Certified correlations of the spin-½ Heisenberg twisted AB₂ chain

Each cell n ∈ ℤ has spins aₙ, bₙ and cₙ of length ½ (ħ = 1), and

H = Σₙ [−aₙ·bₙ − cₙ·aₙ₊₁ + 0.75 (aₙ·cₙ + bₙ·aₙ₊₁)].

Bound the mean of O = aₙ·aₙ₊₁, averaged over n, in every ground state, and then other correlations.

Bounds, including those on probabilities, are rounded outwards (lower ones down, upper ones up). Widths and probabilities come from the printed bounds.

The spectrum of O runs from −0.75 to 0.25. A matrix-product state of bond dimension χ = 48 has energy at most U = −1.0998 per cell. A ground state of H is a trial state for H + tΣₙO, so if that operator's energy is at least L(t), then t⟨O⟩ ≥ L(t) − U.

For t = 2, that operator is the sum of the translates of

K = −a₁·b₁ − c₁·a₂ + 0.75 a₁·c₁ + 0.75 b₁·a₂ + 2 a₁·a₂.

For total spin 0, with a₁ + b₁ of length 0 or 1, the matrix is [[3/2, √3/8], [√3/8, −9/4]]. The sectors of K begin at −(3 + 2√57)/8 ≈ −2.2625 for total spin 0, −1.829 for 1 and 0.375 for 2. So ⟨O⟩ ≥ (−2.263 + 1.0998)/2 ≥ −0.582.

For t = −1, take

K = −0.75 a₁·b₁ − 0.25 a₂·b₂ − c₁·a₂ + 0.25 a₁·c₁ + 0.5 a₂·c₂ + 0.75 b₁·a₂ − a₁·a₂.

The sectors of K begin at −1 for total spin 0, −0.986 for 1, −0.831 for 2 and −0.375 for 3. So ⟨O⟩ ≤ (−1 + 1.0998)/(−1) ≤ −0.099.

Averaged over translations, any state's density matrix on the consecutive sites a₁, b₁, c₁, a₂, b₂, c₂, a₃, b₃, c₃, a₄, b₄ (written a₁…b₄) has equal marginals on its first and last eight spins. Minimizing the energy over all such matrices, at round values of t picked with hindsight from the optimization below, gives:

t | L(t) | ⟨O⟩
−1 | −0.964 | ≤ −0.135
−0.5 | −1.023 | ≤ −0.153
−0.2 | −1.0754 | ≤ −0.122
0.2 | −1.1640 | ≥ −0.321
0.5 | −1.243 | ≥ −0.287
1 | −1.392 | ≥ −0.293

With t optimized for each side, and shown rounded, the interval closes as follows. Each row rests on separate certificates, which are not printed. Widths are fractions of the operator's spectral range.

best cluster tried of each length, by L(0) | L(0) | best t (lower, upper) | ⟨O⟩ | width | time
a₁…a₂ | −1.396 | 2.41, −2.12 | −0.579 to 0.013 | 59% | 0.4 s
a₁…c₂ | −1.177 | 0.93, −0.90 | −0.447 to −0.100 | 35% | 0.05 s
b₁…b₃ | −1.141 | 0.68, −0.67 | −0.378 to −0.130 | 25% | 0.07 s
a₁…b₃ | −1.129 | 0.77, −0.62 | −0.312 to −0.140 | 17% | 0.1 s
c₁…b₄ | −1.120 | 0.63, −0.53 | −0.290 to −0.150 | 14% | 0.2 s
b₁…b₄ | −1.118 | 0.58, −0.50 | −0.286 to −0.153 | 13% | 0.6 s
a₁…b₄ | −1.118 | 0.58, −0.503 | −0.285 to −0.154 | 13% | 2 s

Without any U, a₁…b₄ allows −0.501 to 0.25; with U = −0.87499 (χ = 1), −0.417 to 0.033; with U = −0.985 (χ = 2), −0.377 to −0.032; with U = −1.089 (χ = 4), −0.301 to −0.135; with U = −1.0977 (χ = 8), −0.289 to −0.150.

The same method bounds other means. The last two columns, from the density matrix that gives L(0) and from the trial state, are uncertified.

operator | spectral range | proved on a₁…b₄ | width | at L(0) | trial state
aₙ·bₙ | 1 | 0.183 to 0.241 | 5.8% | 0.219 | 0.214
aₙ·cₙ | 1 | −0.532 to −0.368 | 16% | −0.453 | −0.447
bₙ·cₙ | 1 | −0.434 to −0.258 | 18% | −0.350 | −0.342
cₙ·bₙ₊₁ | 1 | 0.146 to 0.235 | 8.9% | 0.202 | 0.186
aₙ·aₙ₊₁ | 1 | −0.285 to −0.154 | 13% | −0.222 | −0.210
bₙ·bₙ₊₁ | 1 | −0.359 to −0.204 | 16% | −0.288 | −0.268
aₙ·bₙ₊₁ | 1 | −0.292 to −0.105 | 19% | −0.200 | −0.168
bₙ·cₙ₊₁ | 1 | 0.211 to 0.25 | 3.9% | 0.244 | 0.237
aₙ·cₙ₊₁ | 1 | 0.140 to 0.233 | 9.3% | 0.197 | 0.175

These averages over n have consequences. The spins aₙ and cₙ are entangled for at least some n, as −0.368 < −0.25, the limit for separable states, and form a singlet with mean probability 61.8 to 78.2%. The spins bₙ and cₙ are entangled for at least some n, as −0.258 < −0.25, and form a singlet with mean probability 50.8 to 68.4%.